Quantum bond vibrations in a C₈H₈⁺ skeleton with one five-membered ring

In a Su–Schrieffer–Heeger model without Coulomb terms, 7 π electrons in all, each of spin ½, move on 8 carbon atoms, bonded along 1–2–3–4–5–6–7–8, 2–6. The one-electron matrix h has −t on each of the 8 bonds, and each t is the coordinate of its own untruncated oscillator, with the potential (t − 1)²/κ and the quantum ω. In units of an unstrained bond's hopping, κ = 1 and ω = 0.1. Enclose the ground energy E, counted from the free oscillators' zero-point energy.

Bounds are rounded outwards (lower ones down, upper ones up), and both terms of a bond's energy are rounded so as to lower it. The tables' gaps come from the printed numbers.

At t = 1, det(x + h) = (x − 1)(x + 1)(x⁶ − 7x⁴ + 11x² − 2x − 1). The occupied Hückel levels are −2.243, −1.286, −1.000, −0.441, the last singly, which before rounding give −9.498. A Lewis structure that doubles 1–2, 3–4, 5–6, at t = 2, gives E ≤ −3·3 = −9.

At any geometry the electrons' energy is at least −tr|X| − μ, with X = h − μ, and tr|X| ≤ tr(A + XA⁻¹X)/2 for every matrix A > 0. That is quadratic in the t's, so H lies above a set of softened harmonic oscillators. For μ = 0 and a diagonal A, each atom adds −A/2. A bond gains −ct², with c the mean of 1/A on its two atoms, and its ground energy is −c/(1 − κc) + (ω/2)(√(1 − κc) − 1).
A = 2.4, as in McClelland's bound, gives E ≥ −8·1.2 − 8(0.7143 + 0.0119) = −15.4096. Better, take A = 1.9 on the two atoms with one bond, 2.4 on the four atoms with two bonds and 2.8 on the two atoms with three bonds:
one bond of type 1–2: c = 215/456, 1 − κc = 241/456, energy −0.8922 − 0.0137
one bond of type 1–3: c = 235/532, 1 − κc = 297/532, energy −0.7913 − 0.0127
two bonds of type 2–2: c = 5/12, 1 − κc = 7/12, energy −0.7143 − 0.0119
three bonds of type 2–3: c = 65/168, 1 − κc = 103/168, energy −0.6311 − 0.0109
one bond of type 3–3: c = 5/14, 1 − κc = 9/14, energy −0.5556 − 0.01
So E ≥ −(2·1.9 + 4·2.4 + 2·2.8)/2 − 1·0.9059 − 1·0.804 − 2·0.7262 − 3·0.642 − 1·0.5656 = −15.1539.

From above, relaxing the bonds to t = 1 + κp, with p the bond order, moves the levels to −3.44, −2.18, −1.75, −0.75, at an elastic cost of 3.022. From the unrounded levels, that determinant gives E ≤ −12.482, and mixing in states with one phonon and one electron–hole pair gives E ≤ −12.522 (10 ms). The tables give upper minus lower bound relative to the upper bound's gain over Hückel, here 3.024. The choice A = |X|, with μ at the Fermi level, makes the inequality exact at one geometry, but here μ lies on the half-filled level, so |X| is singular. The first two rows are worked above, and the last bound is a separate certificate with a full matrix A.
A | E ≥ | gap
a number | −15.4096 | 95%
by number of bonds | −15.1539 | 87%
optimized (20 ms) | −12.935 | 14%

The optimized A leaves frequencies of 0.10, 0.29, 0.34, 0.51, 0.59, 0.69, 0.72, 0.78 times ω. Against the determinant it loses 0.453, 56% of that in the potential's minimum and 44% in zero-point energy, while the phonon admixture gains 0.040. Uncertified:
bonds | relaxed t | mean t in the lower bound
1–2 | 1.84 | 1.81
2–3 | 1.41 | 1.41
2–6 | 1.32 | 1.33
3–4 | 1.66 | 1.64
4–5 | 1.63 | 1.61
5–6 | 1.54 | 1.54
6–7 | 1.52 | 1.49
7–8 | 1.80 | 1.81

one change | range of relaxed t | E ≥, optimized A | E ≤ | gap
ω = 0.03 | as above | −12.793 | −12.495 | 9.9%
ω = 0.3 | as above | −13.302 | −12.589 | 23%
ω = 0.5 | as above | −13.621 | −12.645 | 31%
ω = 1 | as above | −14.320 | −12.755 | 48%
κ = 0.1 | 1.04 to 1.08 | −9.882 | −9.798 | 28%
κ = 0.2 | 1.07 to 1.16 | −10.226 | −10.099 | 21%
κ = 0.3 | 1.11 to 1.24 | −10.566 | −10.401 | 18%
κ = 1.2 | 1.38 to 2.02 | −13.626 | −13.132 | 14%
κ = 1.5 | 1.45 to 2.31 | −14.674 | −14.051 | 14%